Ground-state bootstrap of coupled anharmonic modes

On the whole of ℝ⁴, with ħ = 1, H = ½(p_x² + p_y² + p_z² + p_w²) + V and
  V = −0.5x² + x⁴ + y² + y⁴ + 0.5z² + 0.25z⁴ + w⁴ − 0.5xw² − 0.1xyw − 0.5xz.
Bound the ground energy E₀ on both sides.

Bounds, including derived ones, are rounded outwards (lower ones down, upper ones up). Widths and growth factors come from the printed numbers.

The ground state is invariant under (y, w) → (−y, −w). The partial derivatives of V are
  V_x = 4x³ − 0.1yw − 0.5w² − x − 0.5z
  V_y = 4y³ − 0.1xw + 2y
  V_z = z³ − 0.5x + z
  V_w = 4w³ − 0.1xy − xw
Stationarity, ⟨[H, O]⟩ = 0, gives
  O = xp_x: ⟨p_x²⟩ = 4⟨x⁴⟩ − 0.1⟨xyw⟩ − 0.5⟨xw²⟩ − ⟨x²⟩ − 0.5⟨xz⟩
  O = yp_y: ⟨p_y²⟩ = 4⟨y⁴⟩ − 0.1⟨xyw⟩ + 2⟨y²⟩
  O = zp_z: ⟨p_z²⟩ = ⟨z⁴⟩ − 0.5⟨xz⟩ + ⟨z²⟩
  O = wp_w: ⟨p_w²⟩ = 4⟨w⁴⟩ − 0.1⟨xyw⟩ − ⟨xw²⟩
  O = p_x: 4⟨x³⟩ − 0.1⟨yw⟩ − 0.5⟨w²⟩ − ⟨x⟩ − 0.5⟨z⟩ = 0
  O = p_z: ⟨z³⟩ − 0.5⟨x⟩ + ⟨z⟩ = 0
So E₀ = ⟨ε⟩, with ε = 3x⁴ + 3y⁴ + 0.75z⁴ + 3w⁴ − 0.25xyw − 1.25xw² − x² − xz + 2y² + z².

Every state has ⟨O†O⟩ ≥ 0, and the ground state also has ⟨O†[H, O]⟩ ≥ 0, as O cannot lower its energy. For O = ∂_x + W, with a polynomial W, these are ⟨P⟩ ≥ 0 and ⟨N⟩ ≥ 0, where
  P = xV_x + W² − W_x, N = ½V_xx − 2WV_x + 0.5|∇W|², and likewise in the other variables.

From below:
  O = ∂_x + 0.1 + x − 0.2z + 0.2x² − 0.5w²: P₁ = 4.04x⁴ − 0.2x²w² + 0.25w⁴ + 0.4x³ − 0.08x²z − 0.1xyw − 1.5xw² + 0.2zw² + 0.04x² − 0.9xz + 0.04z² − 0.1w² − 0.2x − 0.04z − 0.99
  O = ∂_y + 1.8y: P₂ = 4y⁴ − 0.1xyw + 5.24y² − 1.8
  O = ∂_z − 0.2x + 1.2z − 0.1w²: P₃ = z⁴ + 0.01w⁴ + 0.04xw² − 0.24zw² + 0.04x² − 0.98xz + 2.44z² − 1.2
  O = ∂_w + 1.3w: P₄ = 4w⁴ − 0.1xyw − xw² + 1.69w² − 1.3
  ε − 0.5P₁ − 0.5P₂ − 0.5P₃ − 0.5P₄ = 0.98x⁴ + 0.1x²w² + y⁴ + 0.25z⁴ + 0.87w⁴ − 0.2x³ + 0.04x²z − 0.1xyw − 0.02xw² + 0.02zw² − 1.04x² − 0.06xz − 0.62y² − 0.24z² − 0.795w² + 0.1x + 0.02z + 2.645
This equals 1.95 + vᵀGv, where the positive pivots of G's Gaussian elimination show that it is a sum of squares:
  v = (w², z², yw, y², x², z, x, 1), G = [0.87, 0, 0, −0.05, 0.05, 0.01, −0.01, −0.3975; 0, 0.25, 0, 0, 0, 0, 0, −0.15; 0, 0, 0.1, 0, 0, 0, −0.05, 0; −0.05, 0, 0, 1, 0, 0, 0, −0.31; 0.05, 0, 0, 0, 0.98, 0.02, −0.1, −0.55; 0.01, 0, 0, 0, 0.02, 0.06, −0.03, 0.01; −0.01, 0, −0.05, 0, −0.1, −0.03, 0.06, 0.05; −0.3975, −0.15, 0, −0.31, −0.55, 0.01, 0.05, 0.695], pivots ≈ 0.87, 0.25, 0.10, 1.0, 0.98, 0.059, 0.012, 0.017
Hence E₀ ≥ 1.95.

From above:
  O = ∂_x + 2.9x: N₅ = −23.2x⁴ + 0.58xyw + 2.9xw² + 11.8x² + 2.9xz + 3.705
  O = ∂_y + 2.5y: N₆ = −20y⁴ + 0.5xyw − 4y² + 4.125
  O = ∂_z + 1.7z: N₇ = −3.4z⁴ + 1.7xz − 1.9z² + 1.945
  O = ∂_w + 2.7w: N₈ = −21.6w⁴ + 0.54xyw + 5.4xw² + 6w² − 0.5x + 3.645
  −ε − 0.15N₅ − 0.23N₆ − 0.33N₇ − 0.18N₈ = 0.48x⁴ + 1.6y⁴ + 0.372z⁴ + 0.888w⁴ − 0.0492xyw − 0.157xw² − 0.77x² + 0.004xz − 1.08y² − 0.373z² − 1.08w² + 0.09x − 2.80245
This equals −3.8 + vᵀGv:
  v = (w², z², yw, y², xz, x², x, 1), G = [0.888, 0, 0, −0.027, 0, 0, −0.0785, −0.54; 0, 0.372, 0, 0, 0, −0.004, 0, −0.1865; 0, 0, 0.054, 0, 0, 0, −0.0246, 0; −0.027, 0, 0, 1.6, 0, 0, 0, −0.54; 0, 0, 0, 0, 0.008, 0, 0, 0.002; 0, −0.004, 0, 0, 0, 0.48, 0, −0.397; −0.0785, 0, −0.0246, 0, 0, 0, 0.024, 0.045; −0.54, −0.1865, 0, −0.54, 0.002, −0.397, 0.045, 0.99755], pivots ≈ 0.89, 0.37, 0.054, 1.6, 0.0080, 0.48, 0.0059, 0.048
Hence E₀ ≤ 3.8.

Give weight 1 to x, y, z and w and weight 2 to each momentum. Both conditions, for all O up to a total weight, and stationarity, for products of two such O, form a semidefinite program in the moments. Its least and greatest ⟨H⟩ bound E₀, and its duals are checked exactly. The width between the bounds is relative to the zero-point energy, E₀ − min V ≈ 2.83.

constraints | free moments | lower | upper | width | seconds
⟨V⟩ with position moments only | 37 | −0.1168 | none | — | 0.05
weight 2, without ⟨O†[H, O]⟩ ≥ 0 | 33 | 2.05 | none | — | 0.08
weight 2 (19 operators) | 53 | 2.05 | 3.72 | 0.59 | 0.1
weight 3 (55 operators) | 205 | 2.7052 | 2.798 | 0.033 | 5

Trial states give E₀ ≤ 2.726 (Hartree product) and E₀ ≤ 2.7131 (15 oscillator states a variable).

With constraints left out at weight 3, each bound's distance from the opposite end of the best interval, [2.7052, 2.7131], grows by the factor in brackets:

restriction | lower | upper
no O above weight 2 mixes three variables | 2.7052 (×1.0) | 2.798 (×1.0)
⟨O†[H, O]⟩ ≥ 0 only to weight 2, stationarity kept | 2.05 (×84) | 3.72 (×11)
no O of weight 3 acts on x | 2.43 (×36) | 3.11 (×4.4)
no O of weight 3 acts on z | 2.633 (×10) | 2.92 (×2.3)
no O of weight 3 acts on w | 2.50 (×27) | 3.11 (×4.4)

The same constraints bound other means. The further columns are uncertified.

mean of | certified at weight 3 | a loose optimum at weight 2, without ⟨O†[H, O]⟩ ≥ 0 | Hartree product state
x | [0.033, 0.106] | 0.039 | 0.066
z | [0.005, 0.030] | 0.0084 | 0.017
x² | [0.312, 0.353] | 0.52 | 0.33
y² | [0.2293, 0.2348] | 0.28 | 0.23
z² | [0.354, 0.365] | 0.44 | 0.36
w² | [0.277, 0.299] | 0.40 | 0.29
x²y² | [0.071, 0.092] | 0.15 | 0.077
z²w² | [0.098, 0.120] | 0.18 | 0.10
yw | [−0.0034, 0.0044] | 0.00030 | 0 within 10⁻⁴

O = 0.01y + w + 0.01xy + 0.13xw has zero mean, ⟨O[H, O]⟩ ≤ 0.5191 and ⟨O²⟩ ≥ 0.2836, so E₁ − E₀ ≤ 1.831 (diagonalization gives 1.274). The variance of z is at least 0.353, so the dipole sum rule makes its polarizability at least 4 × 0.353² ≥ 0.498. The harmonic approximation min V + ½Σω, with min V ≈ −0.117 and ω ≈ 1.00, 1.09, 1.42, 1.81, gives 2.543, which is provably too low.